Choosing moments to bound the energy of an acyclic C₁₂H₁₄ hydrocarbon in the Pariser–Parr–Pople model

The molecule is C₁₂H₁₄, with the SMILES C=CC=CC(=C)C=C(C=C)C=C. Its 12 carbons, numbered in that order, have one π orbital each, and the 11 bonds are 1–2–3–4–5–6, 7–8–9–10, 11–12, 5–7 and 8–11. The Hamiltonian is H = −Σ tᵢⱼhᵢⱼ + U Σ nᵢ↑nᵢ↓ + Σ Vᵢⱼ(nᵢ − 1)(nⱼ − 1), where hᵢⱼ = Σσ (c†ᵢσ cⱼσ + h.c.) hops along a bond. The hopping tᵢⱼ is 2.2 eV on 2–3, 4–5, 5–7, 8–9 and 8–11, and 2.6 eV on the other bonds, with U = 8 eV. The geometry is idealized as flat, with bonds of 1.4 Å and 120° angles; 1–2–3–4, 2–3–4–5, 3–4–5–7, 4–5–7–8, 5–7–8–9, 11–8–9–10 and 7–8–11–12 are trans. The last sum has each pair of atoms once. At r Å apart, Vᵢⱼ is the screened form U/(2√(1 + 0.6117r²)) rounded to 0.01 eV, which at the shortest distances gives 2.70 eV at 1.40 Å, 1.87 eV at 2.42 Å and 1.66 eV at 2.80 Å.

E₀ is the lowest energy of this finite lattice model with 12 π electrons. Which of nine families of constraints raise a lower bound on it most cheaply?

Bounds are rounded outwards (lower ones down, upper ones up). Unless stated otherwise, gaps and percentages come from the printed numbers.

The Hückel levels are ±5.031, ±4.245, ±3.313, ±2.600, ±1.618 and ±1.038 eV, so 12 free electrons close a shell below a gap of 2.076 eV, at a total of −35.69 eV. With the interaction, the best determinant found, which breaks spin symmetry with |n↑ − n↓| up to 0.62, gives E₀ ≤ −19.8073 eV, and a Lanczos vector of spin 0 over 853,776 determinants gives E₀ ≤ −22.6466 eV. Their difference, 2.8393 eV, serves as the correlation energy.

A ground state makes the matrix ⟨A†B⟩ positive semidefinite for A, B in any list of operators, and has ⟨A†(Σnᵢ − 12)⟩ = 0, so the least ⟨H⟩ under these conditions is a lower bound. The first list has 1, cᵢσ, nᵢ, nᵢ↑nᵢ↓, cᵢ↑cᵢ↓, the spins Sᵢ and their adjoints. Averaging over spin rotations and particle–hole conjugation leaves 312 unknown moments, and the bound is −35.6896 eV, which up to rounding is no better than dropping the interaction. No state has the optimal moments found. They make atom 2 empty, single and double with probabilities p₀ = 0.000, p₁ = 1.000 and p₂ = 0.000, for which Cauchy–Schwarz limits √(⟨h₁₂⟩² + ⟨h₂₃⟩²) to √(8p₁)(√p₀ + √p₂) = 0.00, yet they have √(1.818² + 0.823²) = 2.00.

At atom 5 the equations of motion are
  [c₅↑, H] = −2.2c₄↑ − 2.6c₆↑ − 2.2c₇↑ + 8n₅↓c₅↑ + φc₅↑,
  [n₅↓c₅↑, H] = 8n₅↓c₅↑ + φn₅↓c₅↑ − 2.2(n₅↓c₄↑ − S⁻₅c₄↓ + c†₄↓c₅↑c₅↓) − 2.6(n₅↓c₆↑ − S⁻₅c₆↓ + c†₆↓c₅↑c₅↓) − 2.2(n₅↓c₇↑ − S⁻₅c₇↓ + c†₇↓c₅↑c₅↓),
where φ = 2.7(n₄ − 1) + 2.7(n₆ − 1) + 2.7(n₇ − 1) + 1.87(n₃ − 1) + … is the potential of the other atoms.
They suggest some of these nine candidates, each taken together with adjoints, spin-rotated images and i ↔ j:
- Hubbard operators: nᵢ↓cᵢ↑ on the 12 atoms
- bond hops: c†ᵢσ cⱼσ′ on the 11 bonds
- spin-dressed electrons: Sᶻᵢcⱼ↑ + S⁻ᵢcⱼ↓ on the 11 bonds
- charge-dressed electrons: nᵢcⱼ↑ on the 11 bonds
- spin-3/2 operators: S⁺ᵢcⱼ↓ on the 11 bonds
- spin twists: Sᵢ×Sⱼ on the 11 bonds
- distant charge dressings: nᵢcₖ↑ on the 12 pairs i, k two bonds apart
- two-site density matrices: ρ ⪰ 0 on the 11 bonds
- three-site density matrices: ρ ⪰ 0 on the 12 connected triples

Each round tries every candidate left. The table gives the share of the remaining gap that it closes, and in brackets the moments that it adds. Of those that close at least 2% and a third of the round's largest share, the best per added moment is kept. A row ends when its family is kept. We stop after six rounds. Figures for sets whose bounds aren't printed use unrounded values.

candidate | round 1 | round 2 | round 3 | round 4 | round 5 | round 6
Hubbard operators | 85% (96) | 73% (85)
bond hops | 92% (318) | 86% (318) | 54% (318)
spin-dressed electrons | 0% (219) | 49% (208) | 38% (318) | 53% (306)
charge-dressed electrons | 65% (219) | 38% (208) | 41% (318) | 17% (306) | 27% (478) | 16% (430)
spin-3/2 operators | 0% (133) | 7% (122) | 0% (122) | 1% (110) | 2% (86) | <0.1% (86)
spin twists | 0% (55) | 13% (55) | 0% (55) | 13% (165) | 8% (141) | 3% (129)
distant charge dressings | 0% (243) | 5% (243) | 19% (363) | 4% (363) | 12% (579) | 12% (531)
two-site density matrices | 45% (11)
three-site density matrices | 80% (443) | 64% (432) | 36% (408) | 34% (348) | 34% (300)

round | added | moments | largest block | seconds for the kept set | E₀ ≥ | gap/correlation energy
1 | two-site density matrices | 323 | 13 | 0.2 | −29.8608 | 254%
2 | Hubbard operators | 408 | 24 | 0.3 | −24.5704 | 68%
3 | bond hops | 726 | 24 | 0.7 | −23.5348 | 31%
4 | spin-dressed electrons | 1032 | 46 | 0.9 | −23.0656 | 15%
5 | three-site density matrices | 1332 | 46 | 2.3 | −22.9249 | 9.8%
6 | charge-dressed electrons | 1762 | 68 | 4.7 | −22.8813 | 8.3%

The spin-dressed electrons work together with the two-site density matrices: they raise the bound by under 0.001 eV in round 1, but by 3.507 eV in round 2. Once the Hubbard operators are in, the gain from bond hops falls from 6.211 eV to 1.0356 eV. Leaving one family out of the final set multiplies its gap by 1.00 (two-site density matrices), 1.56 (Hubbard operators), 2.3 (bond hops), 2.2 (spin-dressed electrons), 1.31 (three-site density matrices) and 1.19 (charge-dressed electrons).

Here are some uncertified moments of the optima found, beside the trial state's. Spin correlations are left out where the energy needn't fix them yet.

moment | round 1 | round 2 | round 6 | trial state
⟨n₁↑n₁↓⟩ | 0.083 | 0.119 | 0.135 | 0.137
⟨n₂↑n₂↓⟩ | 0.083 | 0.151 | 0.155 | 0.156
⟨n₃↑n₃↓⟩ | 0.064 | 0.147 | 0.154 | 0.157
⟨n₄↑n₄↓⟩ | 0.064 | 0.144 | 0.152 | 0.156
⟨n₅↑n₅↓⟩ | 0.055 | 0.166 | 0.171 | 0.172
⟨n₆↑n₆↓⟩ | 0.055 | 0.103 | 0.127 | 0.137
⟨n₇↑n₇↓⟩ | 0.046 | 0.133 | 0.150 | 0.156
⟨h₁₂⟩ | 1.486 | 1.591 | 1.643 | 1.671
⟨h₂₃⟩ | 1.313 | 0.875 | 0.731 | 0.687
⟨h₃₄⟩ | 1.336 | 1.486 | 1.557 | 1.589
⟨h₄₅⟩ | 1.063 | 0.810 | 0.718 | 0.658
⟨h₅₆⟩ | 1.255 | 1.424 | 1.491 | 1.562
⟨h₅₇⟩ | 1.079 | 0.851 | 0.762 | 0.685
⟨h₇₈⟩ | 1.155 | 1.343 | 1.450 | 1.500
⟨S₁·S₂⟩ | – | – | −0.467 | −0.478
⟨S₂·S₃⟩ | – | – | −0.111 | −0.089
⟨S₃·S₄⟩ | – | – | −0.422 | −0.427
⟨S₄·S₅⟩ | – | – | −0.104 | −0.077
⟨S₅·S₆⟩ | – | – | −0.392 | −0.416
⟨S₅·S₇⟩ | – | – | −0.117 | −0.084

With the multipliers checked in interval arithmetic, the families kept give −22.8813 ≤ E₀ ≤ −22.6466 eV.